Ground-state energy in 7 dimensions of jellium with the Riesz repulsion 1/r⁶

Identical classical particles lie in 7 dimensions at mean density 1, with the pair energy v(r) = 1/r⁶. A uniform neutralizing background removes the k = 0 Fourier component. Bound e₀, the infimum of the energy per particle e over all periodic configurations, with any cell and any number of particles in it.

Bounds are rounded outwards (lower ones down, upper ones up). Gaps come from the printed bounds.

The potential is a mixture of Gaussians, v = ∫ exp(−τr²) dμ with dμ = τ² dτ/Γ(3). Each is positive and has a positive transform, so it contributes at least the larger of 0 and [(π/τ)^(7/2) − 1]/2, before the background is subtracted. So split v at τ = π into the narrow part s = Γ(3, πr²)/(Γ(3) r⁶) and the wide part w, with ŵ(k) = ∫₀^π (π/τ)^(7/2) exp(−π²k²/τ) dμ. Poisson summation gives
e = b + ½ Σ n s(r) + ½ Σ m ŵ(k),
where n is the mean number of partners at distance r, m ≥ 0 is the Bragg intensity at |k| > 0 (1 for each reciprocal vector of a lattice), and transforms use exp(−2πik·x). Both sums are nonnegative, as in Onsager's argument, so e₀ ≥ b = [−ŝ(0) − w(0)]/2 ≈ (−31.00628 − 5.16771)/2, which rounds down to −18.08700.

The lowest six of 8 crystals, with both sums taken over all shells and their tails bounded:
crystal | first two r (n) | ½ Σ n s | first two k (m) | ½ Σ m ŵ | e, at most
D₇⁺ | 1.323 (64), 1.414 (84) | 0.7976 | 1.323 (64), 1.414 (84) | 0.5267 | −16.7627
E₇ | 1.346 (126), 1.903 (756) | 0.82605 | 1.287 (56), 1.486 (126) | 0.55447 | −16.7064
E₇* | 1.287 (56), 1.486 (126) | 0.85382 | 1.346 (126), 1.903 (756) | 0.54394 | −16.6892
D₇ | 1.281 (84), 1.811 (574) | 1.08503 | 1.104 (14), 1.461 (128) | 0.76582 | −16.2361
D₇* | 1.104 (14), 1.461 (128) | 1.31963 | 1.281 (84), 1.811 (574) | 0.68699 | −16.0803
A₇ | 1.219 (56), 1.724 (420) | 1.3654 | 1.085 (16), 1.421 (56) | 0.9202 | −15.8014

The sums can't both be small. For any radial Schwartz function g, Σ n g(r) − Σ m ĝ(k) = ĝ(0) − g(0), so g ≤ s and ĝ ≥ −ŵ give Cohn and Kumar's bound e₀ ≥ b + [ĝ(0) − g(0)]/2. One shell, the same in r and k, satisfies this identity for every cubic in x = πr² times e⁻ˣ if 8x² − 66x + 99 = 0 and n = m = eˣ/((4/7)x − 1). The larger root is x = 6.279, so r = 1.4138 and n = 206.1. A cubic can thus gain at most (206.1/2)(0.006338 + 0.004325), which rounds up to 1.10. With x = πr² and y = πk², the transform takes x, x², x³ times e⁻ˣ to 3.5 − y, 15.75 − 9y + y², 86.625 − 74.25y + 16.5y² − y³ times e⁻ʸ. So
g = (−0.3117 + 0.2052x + 0.3226x² − 0.04173x³) e⁻ˣ has
ĝ = (1.87258875 − 0.0101475y − 0.365945y² + 0.04173y³) e⁻ʸ.
Interval arithmetic proves both inequalities for this pair, which gains 1.092144375: e₀ ≥ −17.00.

Optimized polynomials, verified in the same way. Gaps are relative to the correlation energy, 16.76, by which the upper bound undercuts the 0 of uncorrelated particles. The shells (uncertified) are the first with a weight over 0.001 in the relaxed optimum, the cheapest n, m ≥ 0 that obey Poisson's formula to that degree. No configuration need have them.
degree | r (n) | k (m) | lower bound | gap | seconds
3 | 1.414 (206) | 1.414 (206) | −16.989 | 1.4% | 0.07
7 | 1.374 (154), 2.037 (1574) | 1.374 (154), 2.037 (1574) | −16.8389 | 0.45% | 0.08
11 | 1.368 (147), 1.988 (1161) | 1.368 (147), 1.988 (1161) | −16.8161 | 0.32% | 0.1
19 | 1.366 (145), 1.972 (1041) | 1.366 (145), 1.972 (1041) | −16.8098 | 0.28% | 0.1
31 | 1.366 (145), 1.971 (1031) | 1.366 (145), 1.971 (1031) | −16.8094 | 0.28% | 0.2
So −16.8094 ≤ e₀ ≤ −16.7627.

On the D₇⁺ crystal, the slack n (s − g)/2 or m (ŵ + ĝ)/2 of the last g is shared as 29.3% at r = 1.323, 22.8% at r = 1.414, 1.5% at r = 1.936, 23.6% at k = 1.323, 19.1% at k = 1.414, 1.5% at k = 1.936 and 2.2% farther out.

With the g of degree 31, Σ n (s − g) is at most twice the gap of 0.0467 in any configuration at least as good as the best crystal here. For r ≤ 1.1, s − g ≥ 0.074, so a particle averages at most 1.3 partners there, where an ideal gas has 9.2.